Proving the ground-state spin of a tetrahedron as a hopping varies

The four sites have one orbital each, and the six bonds are 1–2–3–4, 1–3, 1–4 and 2–4. The Hamiltonian is H = −t Σ hᵢⱼ + U Σ nᵢ↑nᵢ↓ + V Σ (nᵢ − 1)(nⱼ − 1), where hᵢⱼ = Σσ (c†ᵢσ cⱼσ + h.c.) hops along a bond. Here t = 1, U = 12 and V = 2 on the bonds, so energies are in units of t.

Let H(λ) be this Hamiltonian with the hopping on 1–2, 1–3 and 1–4 multiplied by λ. E(S) is the finite model's lowest energy with four electrons and total spin S. Which spin is lowest at each point of 1 ≤ λ ≤ 2?

Lower bounds are rounded down (after a tiny safety margin that can shift even round values), intervals where the spin is proved are rounded inwards, and those that contain a crossing outwards. Percentages come from the printed intervals.

Values on a grid prove nothing in between, but each E is a minimum of functions linear in λ, and so is concave. It therefore lies above the chord through any two lower bounds, between their points, and below the straight line ⟨H(λ)⟩ of any one trial state, whose slope is that state's hopping energy on the scaled bonds per unit λ. The lower bounds below come from verified Cholesky factorizations (the numbers of multiplets are 20 for S = 0 and 15 for S = 1; 0.07 s in all), and the lines from the lowest state at each point, rounded upwards.

λ | E(0) ≥ | line above E(0) | E(1) ≥ | line above E(1) | other spins ≥
1 | −1.0999 | −0.0842 − 1.0156λ | −0.7957 | −0.1528 − 0.6427λ | −0.0001
1.5 | −1.7209 | 0.4666 − 1.4582λ | −1.7000 | 1.4017 − 2.0677λ | −0.0001
1.54 | −1.7799 | 0.5164 − 1.4909λ | −1.7834 | 1.4573 − 2.1043λ | −0.0001
2 | −2.5475 | 1.1263 − 1.8368λ | −2.8372 | 2.0779 − 2.4574λ | −0.0001

The lines above E(0) from λ = 1 and 1.5 meet at λ ≈ 1.24446, at a height of −1.3481. The nearest rival chord, under E(1), is at −1.2378 there and clears both ends too, so S = 0 on that whole interval. Between λ = 1.5 and 1.54, the chord under E(1) minus the line 0.4666 − 1.4582λ above E(0) goes from 0.0207 to −0.004372, which gives S = 0 from 1.5 up to 1.533. Between λ = 1.54 and 1.5, the chord under E(0) minus the line 1.4573 − 2.1043λ above E(1) goes from 0.003422 to −0.02175, which gives S = 1 from 1.54 down to 1.5346. The points were chosen one at a time, each near the middle of a long stretch that was still open. Using every interval's chords and the lines from its two ends, they decide this much:

point added | proved | share of the range left open
1 and 2 | S = 0 on (1, 1.29); S = 1 on (1.72, 2) | 43%
1.5 | S = 0 on (1, 1.525); S = 1 on (1.551, 2) | 2.6%
1.54 | S = 0 on (1, 1.5335); S = 1 on (1.5346, 2) | 0.11%

The singlet and the triplet cross somewhere in 1.5335 ≤ λ ≤ 1.5346. At λ = 1.54 their lines' slopes are −1.4909 and −2.1043, so raising λ favours the triplet.